Weighted cluster bounds for the extended Hubbard model on the Lieb lattice at n = 4/9

Spin-½ electrons move on an infinite two-dimensional lattice with sites A, B and C in each cell. Each cell's bonds, with the far end's cell offset in brackets, are A–B, A–C, B–A(1,0), C–A(0,1). Coordination numbers are 4 for A, and 2 for B and C.

  H = Σ_bonds [−t T_ij + V n_i n_j] + Σ_sites U d_i,

with T_ij = Σ_σ (c†_iσ c_jσ + h.c.), n_i = n_i↑ + n_i↓ and d_i = n_i↑ n_i↓. Here t = 1, V = 1.5 and U = 4. There are n = 4/9 electrons per site, or 4/3 per cell, and e is the ground-state energy per site. How well do clusters of 2 to 8 sites bound e from below?

Bounds are rounded outwards (lower ones down, upper ones up), and levels are rounded down unless marked “about”. Unless stated otherwise, gaps and percentages come from the printed numbers.

Single bonds. Sharing each site's terms equally among its bonds writes H − μ Σ n_i, with μ = −2.5, as a sum of two-site operators h.
  4 per cell (1 = A, 2 = B): h = −T_12 + 1.5 n_1 n_2 + d_1 + 2 d_2 + 0.625 n_1 + 1.25 n_2. Its covalent and two ionic singlets form [[3.375, −√2, −√2], [−√2, 2.25, 0], [−√2, 0, 4.5]]. With N = 0 to 4 electrons the lowest levels are 0, 0.9375 − 0.0625√281 ≥ −0.1102, 3.375 − 0.125√337 ≥ 1.0803, 7.3125 − 0.3125√17 ≥ 6.0240 and 12.75.
A cell has ⟨Σ n_i⟩ = 4/3, so e ≥ [4 × (−0.1102) − 2.5 × 4/3]/3 ≥ −1.2581.

Upper bounds come from trial states. Uncorrelated sites, filled at random so as to minimize just the on-site terms, have energy 32/81. A Hartree–Fock state in a tripled cell (local spins up to 0.12, hardly any net spin) gives e ≤ −0.4862. Separate strips holding 11/12 of the bonds, in matrix-product states of bond dimension 120, give e ≤ −0.5184. A gap is the distance from a lower bound to −0.5184, relative to the energy 32/81 + 0.5184 ≈ 0.9135 gained over the uncorrelated sites.

Anderson's clusters. Averaging a ground state over the lattice's symmetries keeps its energy and gives equivalent terms equal means. The equivalent sites are B ~ C. So if a cluster operator h has the same total coefficient, for each type of term, as one cell of H − μ Σ n_i, then 3e − (4/3)μ = ⟨h⟩, which is at least the lowest level λ of h over all sectors of particle number and Sᶻ. Each bound has its own best μ, and a cluster's means refer to a mixture of the lowest states of h with the right density. The table gives the lower bound on e when each total is shared equally, and when the shares are optimized. Sites are named by position, so B10 is site B of cell (1,0).
row | sites | shape | bonds | largest sector | equal weights | optimized | gap | seconds
(a) | A00 B00 C00 | path | 2 | 9 | −0.9664 | −0.9664 | 49% | <0.1
(b) | A00 B00 A10 | path | 2 | 9 | −0.9461 | −0.9461 | 47% | <0.1
(c) | B01 C10 A11 B11 | star | 3 | 36 | −0.8813 | −0.8813 | 40% | <0.1
(d) | A00 B00 C00 A01 | path | 3 | 36 | −0.9591 | −0.9055 | 42% | <0.1
(e) | B01 C10 A11 B11 C11 | star | 4 | 100 | −0.8426 | −0.8426 | 35% | <0.1
(f) | A01 B01 C10 A11 B11 C11 | tree | 5 | 400 | −0.8113 | −0.7219 | 22% | 0.5
(g) | B00 B01 A10 B10 C10 A11 B11 | tree | 6 | 1225 | −0.8069 | −0.7603 | 26% | 0.9
(h) | A01 B01 A10 C10 A11 B11 C11 | tree | 6 | 1225 | −0.8040 | −0.6913 | 19% | 1
(i) | A00 B00 C00 A01 B01 A10 C10 A11 | 8-ring | 8 | 4900 | −0.7497 | −0.7497 | 25% | 2
(j) | A01 B01 A10 C10 A11 B11 C11 A12 | tree | 7 | 4900 | −0.7946 | −0.6686 | 16% | 10
With equal weights (d) loses to some smaller cluster. Optimized, (f) with 6 sites beats every equal-weight row. At equal size, optimized (j) beats (i) despite having fewer bonds.

Number the sites as listed, from 1. Row (d) has bonds 12 13 34. Its optimized weights, at μ = −0.72, round to
  h = −0.83 T_12 − 1.94 T_13 − 1.23 T_34 + 3.73 d_1 + 0.27 d_4 + 0.44 d_2 + 7.56 d_3 + 1.29 n_1 n_2 + 2.82 n_1 n_3 + 1.89 n_3 n_4 + 0.36 n_1 + 0.36 n_4 + 0.39 n_2 + 1.05 n_3.
With 0, 1, 2, … electrons the lowest levels are about 0.00, −1.758, −1.756, −0.93, 0.003, 3.25, 8.93, 21.59, 40.32. The proved minimum gives e ≥ [−1.7582 − 0.72 × 4/3]/3 ≥ −0.9061. A separate certificate, not shown, has less rounded coefficients, and its own minimum over all particle numbers gives −0.9055.

Row (f) has bonds 12 24 34 45 46. Its optimized weights, at μ = 0.64, round to
  h = −0.86 T_12 − 1.41 T_24 − 1.73(T_34 + T_45 + T_46)/3 + 0.03 d_1 + 3.97 d_4 + 4.75 d_2 + 3.25(d_3 + d_5 + d_6)/3 + 0.38 n_1 n_2 + 1.63 n_2 n_4 + 3.99(n_3 n_4 + n_4 n_5 + n_4 n_6)/3 + 0.21 n_1 − 0.85 n_4 + 0.46 n_2 − 1.74(n_3 + n_5 + n_6)/3.
The levels are about 0.00, −2.26, −3.019, −3.019, −3.020, −3.019, −2.61, −1.93, −1.31, 0.69, 6.09, 17.35, 32.16. The proved minimum gives e ≥ [−3.0204 + 0.64 × 4/3]/3 ≥ −0.7224. A separate certificate with less rounded coefficients gives −0.7219.

Row (h) has bonds 12 25 34 45 56 57. In its certificate, at μ = 0.48, h is the sum over rows of the coefficient times the average of the operators.
operators | equal share | mean at equal shares (uncertified) | optimized coefficient, rounded
T_ij, total −4:
  T_12, T_34 | 1/3 | 0.91 | −1.06
  T_25, T_45 | 1/3 | 0.63 | −2.02
  T_56, T_57 | 1/3 | 0.80 | −0.92
d_i on A, total 4:
  d_1, d_3 | 2/3 | 0.004 | −0.09
  d_5 | 1/3 | 0.06 | 4.09
d_i on B and C, total 8:
  d_2, d_4 | 1/2 | 0.02 | 6.21
  d_6, d_7 | 1/2 | 0.01 | 1.79
n_i n_j, total 6:
  n_1 n_2, n_3 n_4 | 1/3 | 0.04 | 0.21
  n_2 n_5, n_4 n_5 | 1/3 | 0.15 | 3.13
  n_5 n_6, n_5 n_7 | 1/3 | 0.07 | 2.66
n_i on A, total −0.48:
  n_1, n_3 | 2/3 | 0.51 | 0.43
  n_5 | 1/3 | 0.52 | −0.91
n_i on B and C, total −0.96:
  n_2, n_4 | 1/2 | 0.45 | 0.19
  n_6, n_7 | 1/2 | 0.37 | −1.15
The levels are about 0.00, −2.14, −2.718, −2.714, −2.711, −2.703, −2.694, −2.36, −1.86, −0.94, 0.15, 3.30, 6.93, 18.08, 33.12. The proved minimum gives e ≥ [−2.7179 + 0.48 × 4/3]/3 ≥ −0.6927. A separate certificate with less rounded coefficients gives −0.6913. Equal weights let ⟨T_12⟩ exceed ⟨T_25⟩ by 0.28, and the optimum brings both to about 0.75.

Reweighting (h) gains 0.1127, or 39% of its gap at equal weights. By the unrounded bounds of separate runs, reweighting only n_i n_j gives 26% of that gain, only d_i gives 21%, only T_ij gives 19% and only n_i gives 3%. Reweighting all but n_i n_j gives 87%, all but d_i gives 49%, all but T_ij gives 82% and all but n_i gives 82%.

The gap 0.1729 of (h) splits among the terms of H by the difference of their uncertified means:
term | coefficient per site | mean in the bound | in the best trial state | part of the gap
T_ij | −4/3 | 0.749 | 0.614 | 0.180
d_i on A | 4/3 | 0.048 | 0.038 | −0.013
d_i on B and C | 8/3 | 0.0103 | 0.0097 | −0.002
n_i n_j | 2 | 0.108 | 0.112 | 0.008

Result: −0.6686 ≤ e ≤ −0.5184, a gap of 16%. The lower bound comes from row (j), by a separate certificate that is not shown. The best mean-field energy found, −0.4862, is too high by 0.0322 to 0.1824.